Binary alloy on the fcc lattice, with V₁, V₂ and V₄

The infinite fcc lattice consists of the integer points (x, y, z) with x + y + z even, with metric R² = x² + y² + z². Each site has an occupation n = 0 or 1, and H = Σ V nᵢnⱼ, counting each pair once, with couplings labelled by symmetry class. A solute atom has n = 1, and a host atom n = 0.

class | R² | example | pairs per site
1 | 2 | (0,0,0) to (1,1,0) | 6
2 | 4 | (0,0,0) to (2,0,0) | 3
4 | 8 | (0,0,0) to (2,2,0) | 6

Bound the least energy per site E₀ at each concentration θ from 0 to 1/4, for (V₁, V₂, V₄) = (20, 3, 7) and (12, 3, 1).

With spatial averages θ = ⟨n⟩ and P = ⟨nᵢnⱼ⟩, the energy per site is E = 6V₁P₁ + 3V₂P₂ + 6V₄P₄. An inequality that holds in every state of a small cluster can be averaged over all the cluster's symmetry images. That makes it a linear constraint on these moments in any configuration, periodic or not. Below, a, b, c, … are the values on a cluster's sites, in order, and brackets give the classes of their pairs. Coexisting domains of two structures attain the chord between their points (θ, E). Kanamori's method proves a chord to be E₀ by writing E minus the chord as a sum of nonnegative terms.

For (20, 3, 7), E = 120P₁ + 9P₂ + 42P₄. A search of periodic cells suggests these structures, with moments (θ, P₁, P₂, P₄):
I: the pure host; (0, 0, 0, 0); E = 0
II: solute atoms only where 3x − 2y − z ≡ 0 mod 7 (7-site cell, space group R-3); (1/7, 0, 0, 0); E = 0
III: solute atoms only where 2x + z ≡ 0 mod 5 (5-site cell, D1ₐ order); (1/5, 0, 1/15, 0); E = 3/5
IV: solute atoms only where 2y − z ≡ 0, 3 mod 8 (8-site cell, space group C2/m); (1/4, 1/48, 1/12, 0); E = 13/4

Chord I–II is exact, as E = 120P₁ + 9P₂ + 42P₄ ≥ 0.
On the 14-site cluster a (0,0,0), b (2,0,0), c (1,1,0), d (0,2,0), e (2,2,0), f (1,0,1), g (0,1,1), k (2,1,1), l (1,2,1), m (0,0,2), o (2,0,2), p (1,1,2), r (0,2,2), s (2,2,2), add these lines, whose means follow the arrows:
  −(a + b + c + d + e + f + g + k + l + m + o + p + r + s) → −14θ
  ac + af + ag + bc + bf + bk + cd + ce + cf + cg + ck + cl + dg + dl + ek + el + fg + fk + fm + fo + fp + gl + gm + gp + gr + kl + ko + kp + ks + lp + lr + ls + mp + op + pr + ps → 36P₁
  ab + ad + am + be + bo + de + dr + es + mo + mr + os + rs → 12P₂
  ae + ao + ar + bd + bm + bs + dm + ds + eo + er + ms + or → 12P₄
Over 2¹⁴ states the least sum is −2, so L₁ = 1 − 7θ + 18P₁ + 6P₂ + 6P₄ ≥ 0.
Chord II–III is exact, as E − ((21/2)θ − 3/2) = (3/2)L₁ + 93P₁ + 33P₄ ≥ 0.
On the tetrahedron a (0,0,0), b (2,0,0), c (0,2,0), d (0,0,2) [ab, ac, ad in class 2; bc, bd, cd in 4], the integer N = b+c+d−a has ⟨N⟩ = 2θ and ⟨N²⟩ = 4θ − 6P₂ + 6P₄, so N(N−1) ≥ 0 gives L₂ = θ − 3P₂ + 3P₄ ≥ 0.
On the regular octahedron a (1,0,−1), b (1,−1,0), c (0,0,0), d (2,0,0), e (1,1,0), f (1,0,1) [ab, ac, ad, ae, bc, bd, bf, ce, cf, de, df, ef in 1; af, be, cd in 2], N = a+b+c+d+e+f has ⟨N⟩ = 6θ and ⟨N²⟩ = 6θ + 24P₁ + 6P₂, so (N−1)(N−2) ≥ 0 gives L₃ = 1 − 6θ + 12P₁ + 3P₂ ≥ 0.
Chord III–IV is exact, as E − (53θ − 10) = 7L₂ + 10L₃ + 21P₄ ≥ 0.

The formation energies E − 171θ are −171/7 (II), −168/5 (III) and −79/2 (IV). A linear program at fixed θ also bounds E₀, starting from the range that the one-site moment leaves each term alone (Fréchet's inequalities). The table gives its bound at the θ of II, III and IV as larger clusters are admitted, and the worst gap there, relative to the 119/16 by which IV beats a random arrangement with the same θ, which has E = 171/16.

θ | 1/7 | 1/5 | 1/4 | gap
each term alone (Fréchet) | 0 | 0 | 0 | 44%
plus L on ≤ 4 sites | 0 | 0 | 0 | 44%
plus L on ≤ 6 sites | 0 | 3/5 | 13/4 | 0
plus L on ≤ 14 sites | 0 | 3/5 | 13/4 | 0

For (12, 3, 1), E = 72P₁ + 9P₂ + 6P₄. The candidates are:
I: θ = 0, E = 0
II: θ = 1/7, E = 0
V: solute atoms only where 3x + 5y − z ≡ 0 mod 12 (6-site cell, space group C2/m); (1/6, 0, 0, 1/36); E = 1/6
III: θ = 1/5, E = 3/5
VI: solute atoms only where 2x + z ≡ 0 mod 4 (4-site cell, D0₂₂ order); (1/4, 0, 1/6, 1/12); E = 2

Chord I–II is exact, as E = 72P₁ + 9P₂ + 6P₄ ≥ 0.
Chord II–V is exact, as E − (7θ − 1) = L₁ + 54P₁ + 3P₂ ≥ 0.
Chord V–III is exact, as E − (13θ − 2) = L₁ + L₃ + 42P₁ ≥ 0.
Chord III–VI is exact, as E − (28θ − 5) = 2L₂ + 5L₃ + 12P₁ ≥ 0.
The formation energies E − 87θ are −87/7 (II), −43/3 (V), −84/5 (III) and −79/4 (VI). At θ = 1/4 the linear program's bound, with Fréchet's inequalities always kept, drops from 2 to 3/2 without L₂ and 3/4 without L₃. No other single L matters there.

The searches whose results were kept took 0.2 s, with candidate clusters and inequalities already listed.